Thermal correlation of the spin-½ XXZ model on the triangular lattice at T = 20

The infinite triangular lattice has a site at each integer (x,y). Bonds join sites that differ by (1,0), (0,1) or (1,−1). Each site has Pauli matrices X, Y, Z, and H is the sum of XᵢXⱼ + YᵢYⱼ + 3 ZᵢZⱼ over bonds. Bound ⟨Z₁Z₂⟩, where spin 1 is on the site at (0,0) and spin 2 is on the site at (1,0), in any equilibrium state at temperature T = 20 that has all of H's symmetries.

Bounds are rounded outwards (lower ones down, upper ones up), unless marked "about". Gaps come from the printed numbers.

In equilibrium no local operator a can lower the free energy, which gives the energy–entropy balance ⟨a†[H,a]⟩/T ≥ ⟨a†a⟩ ln(⟨a†a⟩/⟨aa†⟩). The right side is convex, and so at least its tangent (1 + t)⟨a†a⟩ − c⟨aa†⟩ whenever c ≥ eᵗ.

Number the nearby sites 3 = (−1,0), 4 = (0,1), 5 = (0,−1), 6 = (1,−1), 7 = (−1,1), 8 = (2,0), 9 = (1,1), 10 = (2,−1). Then [H, X₁] = −2iZ₁Y₂ − 2iZ₁Y₃ + 6iY₁Z₂ + 6iY₁Z₃ − 2iZ₁Y₄ − 2iZ₁Y₅ + 6iY₁Z₄ + 6iY₁Z₅ − 2iZ₁Y₆ − 2iZ₁Y₇ + 6iY₁Z₆ + 6iY₁Z₇ and [H, Z₁] = −2iY₁X₂ − 2iY₁X₃ + 2iX₁Y₂ + 2iX₁Y₃ − 2iY₁X₄ − 2iY₁X₅ + 2iX₁Y₄ + 2iX₁Y₅ − 2iY₁X₆ − 2iY₁X₇ + 2iX₁Y₆ + 2iX₁Y₇, and so on. Symmetry, with complex conjugation, reduces the averages needed below to m₁ = ⟨Z₁Z₂⟩, m₂ = ⟨X₁X₂⟩, m₃ = ⟨Z₂Z₃⟩ and m₄ = ⟨Z₂Z₅⟩. Each inequality is scaled to whole numbers.

For a lower bound:
The positive operator (1 + Z₂Z₄)(1 + Z₁Z₄) gives 1 + 3m₁ ≥ 0.
So m₁ ≥ −1/3.

For an upper bound:
a = X₁X₂ + Y₁Y₂ has ⟨a†a⟩ = 2 − 2m₁, ⟨aa†⟩ = 2 − 2m₁ and ⟨a†[H,a]⟩ = −72m₁ − 40m₂ + 24m₃ + 48m₄, and with t = 0, c = 1 gives −9m₁ − 5m₂ + 3m₃ + 6m₄ ≥ 0.
a = X₂ + X₁ − iY₁Z₂ − iZ₁Y₂ has ⟨a†a⟩ = 4 + 4m₁, ⟨aa†⟩ = 4 − 4m₁ + 8m₂ and ⟨a†[H,a]⟩ = −16 − 184m₁ − 80m₂ − 24m₃ − 48m₄, and with t = 0, c = 1 gives −2 − 43m₁ + 10m₂ − 3m₃ − 6m₄ ≥ 0.
a = X₂ − X₁ + iY₁Z₂ − iZ₁Y₂ has ⟨a†a⟩ = 4 + 4m₁, ⟨aa†⟩ = 4 − 4m₁ − 8m₂ and ⟨a†[H,a]⟩ = −32 − 200m₁ − 80m₂ − 24m₃ − 48m₄, and with t = −1/8, c = 23/26 gives −203 − 2215m₁ − 1440m₂ − 156m₃ − 312m₄ ≥ 0.
Added with weights 345, 299, 1, these make −801 − 18177m₁ − 175m₂ − 18m₃ − 36m₄ ≥ 0. As no m exceeds 1 in size, m₁ ≤ −572/18177, about −0.031.

Imposing this for every a on k connected sites, at 12 equally spaced t up to ±1.1, with stationarity and positive density matrices on k + 1 sites, is a semidefinite program. Gaps are relative to the size of a 14-site cluster's uncertified −0.11.
k | shapes of k sites | unknown averages | m₁ ≥ | m₁ ≤ | gap | time
1 | 1 | 2 | −1.000 | 0.146 | 1042% | 0.1 s
2 | 1 | 6 | −0.334 | −0.042 | 265% | 0.1 s
3 | 3 | 71 | −0.209 | −0.059 | 136% | 3 s

At k = 3, the range is [−0.334, 1.000] without the balance inequalities, [−0.334, −0.058] with only the negative t, [−0.209, −0.055] with only the positive t, and [−0.219, −0.056] with four t up to ±0.9. Leaving out stationarity changes neither end by as much as 0.001. At other temperatures, with the t spaced to suit, it is [−0.042, −0.028] at T = 80, [−0.096, −0.045] at T = 40, [−0.326, −0.060] at T = 10 and [−0.334, −0.045] at T = 5.